Quantum free energy of scalar vibrations on the face-centred cubic lattice with two types of bond at T = 1/2

The infinite face-centred cubic lattice has a site at each integer (r₁,r₂,r₃). Sites that differ by (1,0,0), (0,1,0) or (0,0,1) share a bond of type 1, and those that differ by (1,−1,0), (1,0,−1) or (0,1,−1) share a bond of type 2. Each site has one displacement u, with mass 1. Bonds have energy ½κ(u − u′)², with κ = 1 on type 1 and 2 on type 2. With ħ and Boltzmann's constant 1, bound W, the excess of the quantum over the classical free energy per mode.

Bounds are rounded outwards (lower ones down, upper ones up), and the gaps between them come from the printed numbers.

W is the mean of g = T ln(sinh y/y), y = √x, over the eigenvalues x = ω² of D, the matrix of force constants. As a sum of T ln(1 + x/ν²) over Matsubara frequencies ν, g(x) has derivatives of alternating sign. The largest absolute row sum of D is 36, so x ≤ 36.

Summing the squares in a row of Dᵏ gives the diagonal of D²ᵏ.
D²: 18² + 6×2² + 6×1² = 354; D⁴: 354² + 6×62² + 6×28² + 12×8² + 18×4² + 6×2² + 6×1² = 154170.

For k = 0, 1, …, the moments mₖ = ⟨xᵏ⟩ begin 1, 18, 354, 7284, 154170, 3327588, 72870204, 1613786472. The means of (36 − x)xᵏ begin 18, 294, 5460, 108054, 2222532, 46922964.

A Gauss, Radau or Lobatto rule replaces the spectrum by a few weighted nodes with the same moments up to order K, fixing none, one or both ends of x's range as nodes. The others are the roots of a polynomial that is orthogonal under the weight which vanishes at those ends. The rule integrates a Hermite interpolant of g, whose remainder has one sign, so rules with a node at 0 give lower bounds and the others upper bounds.
K = 1: Lobatto gives (1/2) g(0) + (1/2) g(36), so W ≥ 0.878.
   Gauss gives g(18), so W ≤ 1.053.
K = 2: Radau gives (5/59) g(0) + (54/59) g(59/3), so W ≥ 1.030.
   Radau gives (54/59) g(49/3) + (5/59) g(36) ≈ 0.893 + 0.149, so W ≤ 1.042.
K = 3: Lobatto gives (47/780) g(0) + 0.90832 g(130/7) + (23/732) g(36) ≈ 0 + 0.97886 + 0.05522, so W ≥ 1.0340.
   Gauss, from the roots of 5x² − 152x + 966, gives 0.2724 g((76 − √946)/5) + 0.7276 g((76 + √946)/5) ≈ 0.1650 + 0.8720, so W ≤ 1.0370.
K = 4: Radau, from the roots of 161x² − 5459x + 42209, gives 0.02229 g(0) + 0.347108 g(11.9284) + 0.6305984 g(21.97842) ≈ 0 + 0.263827 + 0.772436, so W ≥ 1.03626.
   Radau, from the roots of 329x² − 9437x + 54341, gives 0.220688 g(7.97632) + 0.772638 g(20.7076) + 0.00667409 g(36) ≈ 0.12020 + 0.90478 + 0.01173, so W ≤ 1.03671.
K = 5: Lobatto, from the roots of 54341x² − 1762488x + 12759939, gives 0.017871 g(0) + 0.298837 g(10.9088) + 0.681071 g(21.5251) + 0.0022209 g(36) ≈ 0 + 0.21121 + 0.82126 + 0.00390, so W ≥ 1.03637.
   Gauss, from the roots of 941x³ − 40074x² + 494997x − 1577994, gives 0.09288 g(4.923) + 0.39213 g(15.086) + 0.51499 g(22.577) ≈ 0.03329 + 0.35951 + 0.64370, so W ≤ 1.03650.
K = 6: Radau, from the roots of 262999x³ − 12360247x² + 177678442x − 745149175, gives 0.009098770 g(0) + 0.1401384 g(7.415914) + 0.4054618 g(16.68939) + 0.4453010 g(22.89201) ≈ 0 + 0.071746 + 0.402309 + 0.562404, so W ≥ 1.036459.
   Radau, from the roots of 1368215x³ − 55897181x² + 651732218x − 1902875969, gives 0.077606 g(4.4037) + 0.3572541 g(14.18342) + 0.564616 g(22.2670) + 0.0005235 g(36) ≈ 0.025182 + 0.311949 + 0.698434 + 0.000920, so W ≤ 1.036485.

Gaps are relative to the last row's midpoint, W ≈ 1.04.
K | W ≥ | W ≤ | gap/W
6 | 1.036459 | 1.036485 | 0.0025%
7 | 1.0364647 | 1.0364725 | 0.00075%
8 | 1.0364698 | 1.0364716 | 0.00017%
9 | 1.03647014 | 1.03647066 | 5.0×10⁻⁵%
These rules and 16 exact moments took 0.04 s. The Wigner–Kirkwood series begins 3/2 − 59/60 + 1214/945 − 571/280 ≈ −0.2380, with growing terms from the second on. Over a range of T, K = 8 gives:
T | W ≥ | W ≤
2 | 0.360777 | 0.360778
1 | 0.656069 | 0.656070
1/2 | 1.036469 | 1.036472
1/4 | 1.389039 | 1.389112
1/8 | 1.65130 | 1.65166

The derivatives of √x and ln x alternate too, so the K = 9 rules put the zero-point energy per mode at 2.0862 ≤ ⟨ω⟩/2 ≤ 2.0874. For the classical free energy T⟨ln(ω/T)⟩ they give only the upper bound 1.0500, since the lower rule has a node at ω = 0.